3 fermions (2 up, 1 down) with Coulomb, linear and harmonic forces in 3D

In the 3D continuum (ħ = 1), 3 fermions (2 up, 1 down) have H = Σ pᵢ²/2 + Σ (−1/rᵢⱼ + rᵢⱼ + rᵢⱼ²), with 3 pairs. Bound the lowest energy E at zero total momentum.

Final and intermediate bounds are rounded outwards (lower ones down, upper ones up), with their coefficients rounded in the safe direction. Gaps come from the printed numbers.

1. Hall and Post's identity. At zero total momentum Σ pᵢ² = Σ (pᵢ − pⱼ)²/3, so H is 2/3 of a sum over pairs of h = −∇² − 3/(2r) + 3r/2 + 3r²/2. Total spin at least 1/2 makes at least 3·3·1/8 + 3/8 = 3/2 of the 3 pairs triplets on average, and those are odd in r. Odd levels lie higher, so that least number is the worst case.

2. A Coulomb envelope. Positive powers of r are convex in 1/r, so they lie above their tangents, and −∇² − g/r ≥ −g²/(2ℓ + 2)² at angular momentum ℓ.
Touching at r = 0.66, h ≥ −∇² + 3.9402 − 3.015888/r ≥ 3.9402 − 3.015888²/4 ≥ 1.6663 for even pairs.
Touching at r = 1.1, h ≥ −∇² + 8.745 − 7.308/r ≥ 8.745 − 7.308²/16 ≥ 5.4070 for odd pairs.
So E ≥ 1.6663 + 5.4070 ≥ 7.073.

3. Local energies. If φu > 0 and Q = r(h − ε)(φu)/φ ≥ 0, then h ≥ ε at that angular momentum, by Barta's inequality. The polynomial u is the series solution of Q = 0, cut off and rounded down.
Even pairs are lowest at ℓ = 0.
ε = 2.74, φ = exp(−1.2r − 0.48r²): Q = −ru″ − (2 − 2.4r − 1.92r²)u′ + (0.9 − 1.3r − 0.804r² + 0.5784r³)u.
Then u = 1 + 0.45r gives Q ≥ 0.185r − 0.525r² + 0.216r³ + 0.260r⁴ ≥ r(r − 0.59)²(0.522 + 0.260r), term by term.
ε = 2.81, φ = exp(−1.6r − 0.48r²): Q = −ru″ − (2 − 3.2r − 1.92r²)u′ + (1.7 − 2.49r − 1.572r² + 0.5784r³)u.
Then u = 1 + 0.85r + 0.279r² gives Q ≥ 0.001r + 0.2034r² − 0.3812r³ + 0.05305r⁴ + 0.1613r⁵ ≥ r²(r − 0.79)²(0.307 + 0.1613r), term by term.
ε = 2.831, φ = exp(−1.9r − 0.48r²): Q = −ru″ − (2 − 3.8r − 1.92r²)u′ + (2.3 − 3.561r − 2.148r² + 0.5784r³)u.
Then u = 1 + 1.15r + 0.575r² + 0.138r³ gives Q ≥ 0.004r + 0.00135r² + 0.1592r³ − 0.2665r⁴ + 0.03615r⁵ + 0.07981r⁶ ≥ r³(r − 0.92)²(0.183 + 0.07981r), term by term.
Odd pairs are lowest at ℓ = 1.
ε = 6.54, φ = r·exp(−1.2r − 0.48r²): Q = −ru″ − (4 − 2.4r − 1.92r²)u′ + (3.3 − 3.18r − 0.804r² + 0.5784r³)u.
Then u = 1 + 0.825r gives Q ≥ 1.522r − 1.844r² − 0.0849r³ + 0.4771r⁴ ≥ r(r − 1.196)²(1.0563 + 0.4771r), term by term.
ε = 6.60, φ = r·exp(−1.5r − 0.48r²): Q = −ru″ − (4 − 3r − 1.92r²)u′ + (4.5 − 4.05r − 1.38r² + 0.5784r³)u.
Then u = 1 + 1.12r + 0.435r² gives Q ≥ 0.02 + 0.8019r² − 1.059r³ + 0.04750r⁴ + 0.2516r⁵ ≥ r²(r − 1.13)²(0.6161 + 0.2516r), term by term.
ε = 6.65, φ = r·exp(−1.8r − 0.48r²): Q = −ru″ − (4 − 3.6r − 1.92r²)u′ + (5.7 − 5.09r − 1.956r² + 0.5784r³)u.
Then u = 1 + 1.425r + 0.8162r² + 0.2253r³ gives Q ≥ 0.0005r + 0.00033r² + 0.4883r³ − 0.62132r⁴ + 0.031403r⁵ + 0.13031r⁶ ≥ r³(r − 1.19)²(0.3415 + 0.13031r), term by term.
The first polynomials give E ≥ 2.74 + 6.54 = 9.28, and the last E ≥ 2.831 + 6.65 = 9.481.

4. A trial state. Fill the unit oscillator's orbitals, labelled by Cartesian quanta: (0,0,0) (1,0,0) for spin up; (0,0,0) for spin down. The pair distribution follows from the form factors ⟨a|e^(ik·r)|b⟩, quoted without e^(−x/2), where x = k²/2. Each mode contributes the Laguerre polynomial Lₙ(y) on the diagonal, and the squared modulus (m!/n!)y^(n−m)[Lₘ^(n−m)(y)]² between m < n quanta, with y half the square of that component of k. The squared form factors between different orbitals average to x/3 for (0,0,0)(1,0,0).
Averaged over directions, the square of the diagonal form factors' sum is 9 − 2x + x²/5.
Exchange removes the sum of all squared moduli, 2 + x²/5 (spin up) and 1 (spin down).
Halving the rest, Σ⟨e^(ik·rᵢⱼ)⟩ = (3 − x)e^(−x). By Fourier transformation, xʲe^(−x) adds to ⟨rˢ⟩ the Gaussian's value times (−s/2)(1 − s/2)…(j − 1 − s/2).
In Σ⟨1/rᵢⱼ⟩ the powers of x count as 1, 1/2 times √(2/π), which gives (3 − 1/2)·√(2/π) ≥ 1.9947.
In Σ⟨rᵢⱼ⟩ the powers of x count as 1, −1/2 times 2√(2/π), which gives (3 + 1/2)·2√(2/π) ≤ 5.5852.
In Σ⟨rᵢⱼ²⟩ the powers of x count as 1, −1 times 3, which gives (3 + 1)·3 = 12.
No particle can lose a quantum, so the centre of mass is in its ground state, and the relative motion has the oscillator energy 1 + 3 = 4, half of it kinetic.

5. The upper bound. Stretching that state by t gives ⟨H⟩ ≤ 2/t² − 1.9947/t + 5.5852t + 12t². At t = 0.54, E ≤ 9.681.

Result: 9.481 ≤ E ≤ 9.681. Relative to the trial state's kinetic energy, 2/0.54² ≈ 6.86, the gaps are 38.0% (Coulomb envelope), 5.8% (first polynomial) and 2.9% (last polynomial). The pair's numerical solution, which guided each ε, would give 9.530 (uncertified).